Entropy of a lattice gas with plaquette interactions

Each site of the infinite square lattice is empty (0) or occupied (1). Every 2×2 block has Boltzmann weight 1 with no particle, just a pair along x, just a diagonal pair or three particles; and is otherwise forbidden. Bound κ = lim Z^(1/N), where Z sums these weights on a rectangle of N sites with free boundaries. The entropy per site is ln κ.

Bounds are rounded outwards (lower ones down, upper ones up). Gaps and percentages come from the printed numbers.

Let λₙ and μₙ be the growth factors of Z per row on an open strip and on a cylinder, with rows of n sites along x. Building Z column by column instead uses a matrix S that is symmetric, because the weights are mirror symmetric. Rayleigh's principle for S, with half of a strip as trial vector, gives κ^(n−m) ≥ λₙ/λₘ for odd m < n, and tr Sⁿ gives κⁿ ≤ μₙ for even n (Calkin–Wilf).

Each growth factor is the top eigenvalue of a transfer matrix T. Rows equivalent under spatial symmetry form one class. Entry (i, j) sums the weights of all rows of class j that can follow one of class i. Rows that are forbidden, or that nothing can follow, are left out.

Strip of 1, on 0, 1: T = [1 1; 1 1], so λ₁ = 2.
Strip of 2, on 00, 01, 11: T = [1 0 1; 0 1 1; 1 2 0] has the characteristic factor x² − x − 3, so λ₂ = (1 + √13)/2 ≈ 2.3028. Closing it changes nothing, so μ₂ = λ₂.
Strip of 3, on 000, 001, 010, 011, 101, 111: T = [1 0 0 0 0 1; 0 0 0 1 0 1; 0 0 0 0 1 1; 0 1 0 1 1 0; 0 0 1 2 0 1; 1 2 1 0 1 0] maps (5, 6, 7, 8, 11, 11) to (16, 19, 22, 25, 34, 35), so 34/11 ≤ λ₃ ≤ 16/5. Numerically, λ₃ ≈ 3.1421.
Cylinder of 3, on 000, 001, 011, 111: T = [1 0 0 1; 0 0 1 1; 0 1 2 0; 1 3 0 0] has the characteristic factor x⁴ − 3x³ − 3x² + 12x − 5, so μ₃ ≈ 2.7391.
Strip of 4, on 0000, 0001, 0010, 0011, 0101, 0110, 0111, 1001, 1011, 1111: T = [1 0 0 0 0 0 0 0 0 1; 0 0 0 0 0 0 1 0 0 1; 0 0 0 0 0 0 0 0 1 1; 0 0 0 1 0 0 1 0 1 0; 0 0 0 0 1 0 1 0 1 1; 0 0 0 0 0 0 0 1 2 0; 0 1 0 1 1 0 0 1 1 0; 0 0 0 0 0 1 2 0 0 1; 0 0 1 1 1 1 1 0 1 0; 1 2 2 0 2 0 0 1 0 0] maps (16, 22, 24, 28, 44, 32, 42, 39, 51, 54) to (70, 96, 105, 121, 191, 141, 184, 170, 221, 235), so 121/28 ≤ λ₄ ≤ 141/32. Numerically, λ₄ ≈ 4.3532.
Cylinder of 4, on 0000, 0001, 0011, 0101, 0111, 1111: T = [1 0 0 0 0 1; 0 0 0 0 1 1; 0 0 1 0 2 0; 0 0 0 1 2 1; 0 1 2 1 1 0; 1 4 0 2 0 0] has the characteristic factor x⁴ − 4x³ − 7x² + 32x − 15, so μ₄ ≈ 3.9743.
Cylinder of 6, on 000000, 000001, 000011, 000101, 000111, 001001, 001011, 001111, 010101, 010111, 011011, 011111, 111111: T = [1 0 0 0 0 0 0 0 0 0 0 0 1; 0 0 0 0 0 0 0 0 0 0 0 1 1; 0 0 0 0 0 0 0 1 0 0 0 2 0; 0 0 0 0 0 0 0 0 0 1 0 2 1; 0 0 0 0 1 0 0 2 0 1 0 1 0; 0 0 0 0 0 0 0 0 0 0 1 2 1; 0 0 0 0 0 0 1 1 0 1 1 2 0; 0 0 1 0 2 0 2 1 0 2 0 0 0; 0 0 0 0 0 0 0 0 1 3 0 3 1; 0 0 0 1 1 0 2 2 1 1 1 1 0; 0 0 0 0 0 1 4 0 0 2 2 0 0; 0 1 2 2 1 1 4 0 1 1 0 0 0; 1 6 0 6 0 3 0 0 2 0 0 0 0] maps (8, 13, 17, 26, 24, 25, 33, 34, 51, 48, 44, 49, 54) to (62, 103, 132, 200, 189, 196, 257, 261, 396, 376, 341, 379, 419), so 261/34 ≤ μ₆ ≤ 103/13. Numerically, μ₆ ≈ 7.7717.

Each eigenvalue lies between a Rayleigh quotient and the largest ratio (Tv)ᵢ/vᵢ of a positive vector (Collatz–Wielandt), and what follows uses those enclosures unrounded, or the exact values. The table skips some odd n, takes the best m, and gives the least gap so far in ln κ over the entropy, Δ ≈ 0.342 per site.
n | m | κ ≥ | κ ≤ | gap/Δ | time
2 | 1 | 1.1513 | 1.5175 | 81% | <0.01 s
3 | 1 | 1.2534 | – | 56% | <0.01 s
4 | 3 | 1.3854 | 1.4120 | 5.6% | <0.01 s
5 | 3 | 1.3965 | – | 3.2% | <0.01 s
6 | 5 | 1.4055 | 1.4075 | 0.42% | <0.01 s
8 | 7 | 1.40693 | 1.40712 | 0.039% | <0.01 s
10 | 9 | 1.407067 | 1.407089 | 0.0046% | 0.03 s
12 | 11 | 1.4070835 | 1.4070861 | 0.00054% | 0.05 s
14 | 13 | 1.40708549 | 1.40708580 | 6.4×10⁻⁵% | 0.2 s
16 | 15 | 1.407085732 | 1.407085771 | 8.1×10⁻⁶% | 0.8 s

Parity matters here: λ₅/λ₄ = 1.40777 exceeds κ and μ₃^(1/3) = 1.3992 is below κ. In ln κ, the row n = 4 lies 4.5% of Δ below the best lower bound and 1.0% above the best upper one, whereas the naive λ₄^(1/4) = 1.444 lies 7.6% above the upper. Strips and cylinders with rows along y give 1.4064 ≤ κ ≤ 1.4102 up to n = 10.

Altogether 0.341520708 ≤ ln κ ≤ 0.341520737. Averaging each interaction independently, like Pauling, gives κ ≈ 2 × 9/16 = 1.1250, whose logarithm lies 65% of Δ below the lower bound.